A moment bootstrap for the Kondo–Heisenberg model on the triangular tube at n = 3/2

Spin-½ electrons move on an infinite one-dimensional lattice with sites A, B and C in each cell. Each site i also has a localized spin ½, labelled i′. Each cell's bonds, with the far end's cell offset in brackets, are of two types:
  α (legs): A–A(1), B–B(1), C–C(1), with t = 1, J′ = 0.5
  β (rungs): A–B, A–C, B–C, with t = 1.5, J′ = 1.12
Each site has four bonds.

  H = Σ_bonds [−t T_ij + J′ S_i′·S_j′] + Σ_sites J_K S_i·S_i′,

with T_ij = Σ_σ (c†_iσ c_jσ + h.c.), n_i = n_i↑ + n_i↓ and S_i the spin at i. Here J_K = 4. There are n = 3/2 electrons per site, or 9/2 per cell, and e is the ground-state energy per site. Which families of operators raise the lower bound on e most?

Bounds on e are rounded outwards (lower ones down, upper ones up). Gaps and percentages come from the rounded bounds.

For any operators O_a, the matrix ⟨O_a† O_b⟩ is positive semidefinite. The expectation values (moments) of a ground state averaged over the symmetries of H obey this. So the least energy of all symmetric moments that do, and that have the given density, is a lower bound, which a sum of squares certifies. Sites are named by position, so B1 is site B of cell 1. The equation of motion
  [c↑(A1), H] = −[c↑(A0) + c↑(A2)] − 1.5 [c↑(B1) + c↑(C1)] + 2(S(A1′)·σ c(A1))↑
suggests which O to try, with σ the Pauli matrices.

Positive density matrices on single bonds, kept throughout, give e ≥ −3.8717. At that optimum the amplitudes g = ⟨c†_i↑ c_j↑⟩ around the unprimed orbital of a site have Σg² = 4 × 0.234² ≈ 0.219, above Pauli's limit ⟨n↑⟩(1 − ⟨n↑⟩) = 0.750 × 0.250 ≈ 0.188. Operators are taken from windows: those of radius 0 to 3, counted in bonds, around the site A0 hold 1, 5, 11 and 17 sites. Taking as O every c_i and c†_i in the largest window gives −3.4037. That optimum has Σg² = 2 × 0.203² + 2 × 0.125² ≈ 0.114. The orbital is empty, spin up, spin down or doubly occupied with probabilities 0.031, 0.219, 0.219 and 0.531, for which Cauchy–Schwarz allows 0.219(√0.031 + √0.531)² ≈ 0.179. Adding b_iσ = (2n_i,−σ − 1)c_iσ and S_i′ c_i gives −3.0326. With windows of radius 0, 1, 2 and 3 this bound is −3.8717, −3.1799, −3.0521 and −3.0326.

Upper bounds come from trial states. Uncorrelated sites, filled at random so as to minimize just the on-site terms, have energy −1.5. A Fermi sea among frozen local spins (hardly any net spin) gives e ≤ −1.9119. Matrix-product states of bond dimension 16, 40 and 100 give e ≤ −2.3249, −2.4384 and −2.4777. A gap is the distance from a lower bound to −2.4777, relative to the energy −1.5 + 2.4777 = 0.9777 gained over the uncorrelated sites.

Each round now tries every remaining family and keeps the best. One-site operators fill the window of radius 2, and the others that of radius 1, which has 5 bonds. Here a pair i, j is a bond; a triple i, j, k is any three connected sites; l is two bonds from i; ñ_i = n_i − 1. Adjoints and all spin components are included, and an index may be primed. A ground state also has ⟨[H, O]⟩ = 0, which is tried for number-conserving O of low degree whose equation needs no new moments. Trials above a size limit were skipped. Each entry is the rise of the rounded lower bound, in percent of the distance 0.5549 from −3.0326 to the upper bound, and 0 stands for anything under 0.05.
family | new moments at first | round 1 | round 2 | round 3 | round 4 | round 5 | round 6
{n_i, n_i², S_i S_i′, S_i, c†_i c_j} | 126 | 28.8 | 0.2 | 8.1 | kept | kept | kept
{c_i c_i, c_i c_j} | 22 | 0 | 0 | 0 | 0.2 | 0.2 | 0.2
ñ_i c_j | 78 | 1.1 | 2.1 | 1.3 | 1.4 | 1.0 | 0.9
S_i c_j | 231 | 40.9 | kept | kept | kept | kept | kept
c†_i c_j c_j | 78 | 0 | 2.1 | 0.8 | 0.8 | 0.7 | 0.4
S_i S_j | 70 | 29.8 | 4.6 | 3.3 | 5.5 | kept | kept
ñ_i ñ_j | 6 | 0 | 0 | 0 | 0 | 0 | 0
S_i b_j | 235 | 17.4 | 3.4 | 2.8 | 2.2 | 1.8 | kept
ñ_i b_j | 78 | 1.0 | 0.4 | 0.4 | 0.8 | 0.3 | 0.4
c†_i c_j c_k | 529 | 0.4 | 1.7 | 0.6 | 0.9 | 0.9 | not tried
c†_i c_l | 18 | 0 | 0 | 0 | 0.7 | 0.8 | 0.7
S_i S_l | 71 | 0 | 5.0 | kept | kept | kept | kept
⟨[H, O]⟩ = 0 | 0 | no equations | 0 | 0.2 | 0.4 | 0.6 | 0.4
Once S_i S_l is in, the gain from {n_i, n_i², S_i S_i′, S_i, c†_i c_j} grows from 0.2% to 8.1%. Once S_i c_j is in, the gain from S_i S_l grows from 0% to 5.0%. Most of what {n_i, n_i², S_i S_i′, S_i, c†_i c_j} offered in round 1 is also supplied by S_i c_j. Most of what S_i S_j offered in round 1 is also supplied by S_i c_j.

In the ladder each row adds to those above it. The last columns are some uncertified means at one optimum. Sums and limits use their unrounded values.
added | moments | largest matrix | seconds for this solve alone | lower bound | gap | S_i·S_i′ | T_ij on α | S_i′·S_j′ on α | T_ij on β | S_i′·S_j′ on β | Σg² | its Cauchy–Schwarz limit
bonds only | 69 | 10 | <0.1 | −3.8717 | 143% | −0.091 | 0.937 | −0.719 | 0.937 | −0.719 | 0.219 | 0.173
c_i | 79 | 17 | <0.1 | −3.4037 | 95% | −0.280 | 0.813 | −0.176 | 0.500 | −0.565 | 0.114 | 0.179
{b_i, S_i′ c_i} | 139 | 51 | 0.1 | −3.0326 | 57% | −0.168 | 0.691 | −0.606 | 0.422 | −0.654 | 0.082 | 0.185
S_i c_j | 370 | 71 | 0.3 | −2.8057 | 34% | −0.274 | 0.509 | −0.427 | 0.468 | −0.255 | 0.060 | 0.164
S_i S_l | 435 | 71 | 0.6 | −2.7777 | 31% | −0.295 | 0.498 | −0.336 | 0.448 | −0.232 | 0.056 | 0.160
{n_i, n_i², S_i S_i′, S_i, c†_i c_j} | 715 | 71 | 1 | −2.7327 | 26% | −0.301 | 0.491 | −0.272 | 0.441 | −0.213 | 0.054 | 0.157
S_i S_j | 925 | 84 | 1 | −2.7023 | 23% | −0.301 | 0.496 | −0.189 | 0.441 | −0.221 | 0.055 | 0.158
S_i b_j | 1196 | 91 | 3 | −2.6921 | 22% | −0.296 | 0.504 | −0.194 | 0.439 | −0.223 | 0.056 | 0.161
ñ_i c_j | 1297 | 101 | 3 | −2.6870 | 21% | −0.294 | 0.501 | −0.195 | 0.441 | −0.223 | 0.056 | 0.162
all the others at once | 2222 | 157 | 13 | −2.6728 | 20% | −0.289 | 0.511 | −0.202 | 0.440 | −0.219 | 0.057 | 0.165
A spin with four neighbours has Σ_j S_i·S_j ≥ −1.5. In the row 'bonds only', the unprimed orbital of a site holds a spin with probability 0.280, which allows −0.420, yet the sum is −0.716. The later rows respect this to 0.01 on that orbital.

From the bound −2.6870 after round 6, leaving out c_i costs 0.1376; {b_i, S_i′ c_i} costs 0.1361; {n_i, n_i², S_i S_i′, S_i, c†_i c_j} costs 0.0520; S_i c_j costs 0.0434; S_i S_j costs 0.0276; S_i b_j costs 0.0097; S_i S_l costs 0.0064; ñ_i c_j costs 0.0051.

The gap 0.1951 of the best bound splits among the terms of H by the difference of their uncertified means:
term | coefficient per site | mean in the bound | in the best trial state | part of the gap
S_i·S_i′ | 4 | −0.2888 | −0.2820 | 0.027
T_ij on α bonds | −1 | 0.5114 | 0.4068 | 0.105
S_i′·S_j′ on α bonds | 0.5 | −0.2020 | −0.0962 | 0.053
T_ij on β bonds | −1.5 | 0.4401 | 0.4319 | 0.012
S_i′·S_j′ on β bonds | 1.12 | −0.2190 | −0.2204 | −0.002

Result: −2.6728 ≤ e ≤ −2.4777, a gap of 20%. The best mean-field energy found, −1.9119, is too high by 0.5658 to 0.7609.